Zero-point energy of ¹¹⁵In¹H⁻ from local energies

The ²Π state of ¹¹⁵In¹H⁻, not rotating and with electron spin ignored, is modelled in cm⁻¹ on the whole line by

H = −33.07 d²/dx² + V, V = 12460y² − 100y³ + 900y⁴, y = 1 − e⁻ˣ < 1.

Here x = 1.4(r − 1.881) for a bond length r in Å, and the reduced mass 0.99906 u gives the kinetic coefficient K = 33.07. V was fitted to CCSD(T)/def2-TZVPPD energies from 1.57 to 2.60 Å (rms error 6 cm⁻¹ about its unrounded minimum) and made to keep a single well outside that range; the rounded numbers define H.

Enclose the lowest eigenvalue E₀, and test the spectroscopic formulas for ¹¹⁵In¹H⁻ against it. All claims are about this model, not about experiment.

Bounds, including any figure marked "at least", are rounded outwards (lower ones down, upper ones up). Slacks and percentages come from the printed numbers.

Expanding, V = 12460(x² − 1.008x³ + 0.6676x⁴ + …). Perturbation theory then gives levels Y₀₀ + ωₑ(v + ½) − ωₑxₑ(v + ½)², with ωₑ = 2√(33.07·12460) = 1283.8258, ωₑxₑ = 29.8891 and Dunham's constant Y₀₀ = 0.9285.

A Morse curve D(y − η)² has levels (2v + 1)√(KD)(1 − η) − K(v + ½)². With D = 12500 and η = 0.0001, V minus that curve is about −0.000125 + 2.5y − 40y² − 100y³ + 900y⁴, which is at least −0.53 (lowest at y = −0.130). So

E₀ ≥ √(33.07·12500)·0.9999 − 33.07/4 − 0.53 ≥ 634.0.

For A = d/dx + W(y), H = K A†A + U with U = V − KW² + K(1 − y)dW/dy, so E₀ ≥ min U. A linear W repeats the Morse comparison. A term wy² in W would cancel the −100y³ at w ≈ −0.0777, and keeps U bounded below for |w| < √(900/33.07) = 5.22. Take

W = −0.504 + 19.45y − 0.08y²,
U ≈ 634.81 − 0.1455y − 47.84y² + 2.914y³ + 899.8y⁴.

U has minima 634.19 at y = −0.164 and 634.16 at y = 0.163, so E₀ ≥ 634.1. That removes 7.5% of the Morse bound's slack. It is still 1.2 under the best upper bound below, 635.325418. In an uncertified grid solution the discarded K⟨A†A⟩ accounts for 0.0061 cm⁻¹, and the rest is the mean of U above the bound.

From above, take φ = exp(−18.99x − 19.5e⁻ˣ). Integrating by parts, 39⟨yⁿ⁺¹⟩ = (1.02 − n)⟨yⁿ⟩ + n⟨yⁿ⁻¹⟩, so ⟨y⟩ = 0.02615, ⟨y²⟩ = 0.025654438, ⟨y³⟩ = 0.0006966 and ⟨y⁴⟩ = 0.00193805. The kinetic energy is 33.07·18.99/2, and

E₀ ≤ ⟨H⟩ ≈ 313.99965 + 319.65430 − 0.06966 + 1.74425, at most 635.3286.

The local energy Hφ/φ ≈ 636.26 + 12.9y − 114.9y² − 100y³ + 900y⁴ has variance σ² = 18.737. Also V ≥ 12600y² − 9, which puts E₁ above 1853. Temple's inequality, E₀ ≥ ⟨H⟩ − σ²/(E₁ − ⟨H⟩), then lowers ⟨H⟩ by 18.737/(1853 − 635.3286) ≈ 0.01539, to E₀ ≥ 635.3131.

Now multiply φ by a polynomial F(y). Any positive ψ gives Barta's bound E₀ ≥ min Hψ/ψ, which is the factorization with W = −ψ′/ψ; a linear program chooses F for it. Temple's bound uses the F of lowest energy (Ritz's). Each slack is the distance below 635.325418, relative to the anharmonic shift |E₀ − ωₑ/2| = 6.59.

degree ≤ | Barta | slack | Temple | slack | Ritz (upper) | time
0 | 630.9 | 67% | 635.3131 | 0.19% | 635.3286 | 100 ms
2 | 633.9 | 22% | 635.3157 | 0.15% | 635.3279 | 400 ms
4 | 634.35 | 15% | 635.32495 | 0.0071% | 635.32552 | 500 ms
6 | 635.262 | 0.96% | 635.325406 | 0.00018% | 635.325420 | 600 ms
8 | 635.3194 | 0.091% | 635.325417 | 1.5×10⁻⁵% | 635.325418 | 1.2 s

Barta's certificate for degree ≤ 4 is F = 1 − 0.0048y + 0.022y² + 0.055y³ + 0.009y⁴. Its local energy dips to 634.374 at y = −0.175 and 634.357 at y = 0.141, while φ has an rms width of 0.16 in y. Sturm's theorem shows that neither F nor (H − 634.35)(Fφ)/φ has a root with y ≤ 1.

Barta's bound passes Temple's for φ alone at degree 8. For ¹¹⁵In¹H⁻ the best enclosure is 635.325417 ≤ E₀ ≤ 635.325418 cm⁻¹. Hence ωₑ/2 = 641.91 is too high by at least 6.5, ωₑ/2 − ωₑxₑ/4 = 634.441 is too low by at least 0.88 and ωₑ/2 − ωₑxₑ/4 + Y₀₀ = 635.3691 is too high by at least 0.043.

Gaps and ratios use the printed bounds unless stated. Intermediate decimals and uncertified values are each rounded from full precision. The final lower bound is the table's at degree 8, and the worked certificates are lower rungs.